Certifying the spin gap of a ring of 5 sites in the Hubbard model

The five sites have one orbital each, and the five bonds are 1–2–3–4–5 and 1–5. The Hamiltonian is H = −t Σ hᵢⱼ + U Σ nᵢ↑nᵢ↓, where hᵢⱼ = Σσ (c†ᵢσ cⱼσ + h.c.) hops along a bond. Here t = 1 and U = 6, so energies are in units of t.

For five electrons in this finite lattice model, E(S) is the lowest energy with total spin S. Which spin lies lowest, and by how much?

Bounds are rounded outwards (lower ones down, upper ones up, after a tiny safety margin that can shift even round values). Gaps and percentages come from the rounded numbers.

The one-electron levels are −2, −0.618 (twice) and 1.618 (twice), so five free electrons leave an open shell, with three in the two orbitals at −0.618. The odd ring on sites 1, 2, 3, 4 and 5 puts the graph outside Lieb's theorem.

S | multiplets | free electrons | E(S) ≤ (numerical eigenvector)
1/2 | 75 | −5.85 | −1.897
3/2 | 24 | −3.62 | −1.104
5/2 | 1 | 0.00 | 0.001

The trial states suggest Δ = E(3/2) − E(1/2) ≈ 0.793, but a positive lower bound on Δ needs a lower bound on E(3/2) above −1.897. We minimize ⟨H⟩ over moments for which ⟨A†B⟩ is a positive semidefinite matrix, and verify the dual solution in interval arithmetic. The sector enters as ⟨A†Z⟩ = 0 for Z = Σnᵢ − 5 and the total Sᶻ − S and S⁺, which annihilate a multiplet's top state. Operators that lead to an impossible sector are set to annihilate the state. Moments are averaged over the 10 permutations of the sites that preserve H. Rung 0 draws A and B from 1, cᵢσ, nᵢ, nᵢ↑nᵢ↓, cᵢ↑cᵢ↓ and the spins Sᵢ, and each later rung adds a family, all together with adjoints, spin-rotated images and i ↔ j.

rung | added | moments | seconds | E(1/2) ≥ | E(3/2) ≥ | Δ ≥ | Δ ≤
0 | – | 23 and 23 | 0.05 | −5.855 | −3.619 | −1.722 | 4.751
1 | nᵢ↓cᵢ↑ on the 5 sites | 31 and 31 | 0.06 | −2.429 | −1.466 | 0.431 | 1.325
2 | Sᶻᵢcⱼ↑ + S⁻ᵢcⱼ↓ on the 5 bonds | 56 and 56 | 0.09 | −2.130 | −1.232 | 0.665 | 1.026
3 | Sᶻᵢcₖ↑ + S⁻ᵢcₖ↓ on the 5 pairs i, k two bonds apart | 91 and 91 | 0.2 | −2.034 | −1.201 | 0.696 | 0.930
4 | nᵢcⱼ↑ on the 5 bonds | 128 and 128 | 0.3 | −2.029 | −1.173 | 0.724 | 0.925
5 | c†c and cc on all 10 pairs (the D, Q and G conditions) | 154 and 154 | 0.5 | −1.997 | −1.105 | 0.792 | 0.893
6 | S⁺ᵢcⱼ↓ on the 5 bonds | 187 and 187 | 0.9 | −1.976 | −1.105 | 0.792 | 0.872
7 | three-site density matrices, ρ ⪰ 0 on the 5 connected triples | 237 and 237 | 0.9 | −1.963 | −1.105 | 0.792 | 0.859
8 | the spin-½ parts of c†cc, one factor per site, on the 5 connected triples | 344 and 344 | 3.0 | −1.947 | −1.105 | 0.792 | 0.843

Rung 1 is the first to prove Δ > 0, and the last bracket is 6.4% as wide as the expected gap. For the other spins, a certified diagonalization gives E(5/2) ≥ −0.001. So the ground state is a doublet, and these bounds put every other spin at least 0.792 higher. Here the sectors are small enough for verified Cholesky factorizations of H − E. With the numerical eigenvectors they give −1.8979 ≤ E(1/2) ≤ −1.8978 and −1.1044 ≤ E(3/2) ≤ −1.1043, so 0.7934 ≤ Δ ≤ 0.7936. The differences of each rung's two lower bounds, 0.963, 0.898, 0.833, 0.856, 0.892, 0.871, 0.858 and 0.842 from rung 1 on, are only estimates. At rung 8, a rotation-invariant mixture with only ⟨S²⟩ ≥ 15/4 has 134 moments and gives E(3/2) ≥ −1.294, a loss of 0.189. Keeping Sᶻ = 3/2 but dropping the condition on S⁺ gives −1.105, with no loss at these digits.

Some uncertified moments at rung 8, beside the symmetry-averaged trial states', are:

moment | S = 1/2, optimum | S = 1/2, trial | S = 3/2, optimum | S = 3/2, trial
⟨Sᶻ₁⟩ | 0.100 | 0.100 | 0.300 | 0.300
⟨h₁₂⟩ | 0.706 | 0.698 | 0.407 | 0.407
electrons per orbital at −2.000 | 1.665 | 1.658 | 1.447 | 1.447
electrons per orbital at −0.618 | 1.252 | 1.248 | 1.093 | 1.093
electrons per orbital at 1.618 | 0.416 | 0.423 | 0.683 | 0.683

For other values of U the first rungs give these lower bounds on Δ.

U | E(1/2) ≤ | E(3/2) ≤ | difference | rung 1 | rung 2 | rung 3 | rung 4 | rung 5 | rung 6 | rung 7 | rung 8
−8 | −19.036 | −11.187 | 7.849 | 7.659 | 7.662 | 7.723 | 7.763 | 7.848 | 7.848 | 7.848 | 7.848
−2 | −8.576 | −5.368 | 3.208 | 3.130 | 3.131 | 3.160 | 3.184 | 3.207 | 3.207 | 3.207 | 3.207
1 | −4.747 | −2.878 | 1.869 | 1.771 | 1.822 | 1.837 | 1.859 | 1.868 | 1.868 | 1.868 | 1.868
2 | −3.840 | −2.285 | 1.555 | 1.274 | 1.431 | 1.472 | 1.517 | 1.554 | 1.554 | 1.554 | 1.554
4 | −2.600 | −1.519 | 1.081 | 0.677 | 0.920 | 0.968 | 1.005 | 1.080 | 1.080 | 1.080 | 1.080
8 | −1.477 | −0.858 | 0.619 | 0.328 | 0.519 | 0.538 | 0.559 | 0.618 | 0.618 | 0.618 | 0.618
16 | −0.768 | −0.446 | 0.322 | 0.199 | 0.273 | 0.276 | 0.284 | 0.321 | 0.321 | 0.321 | 0.321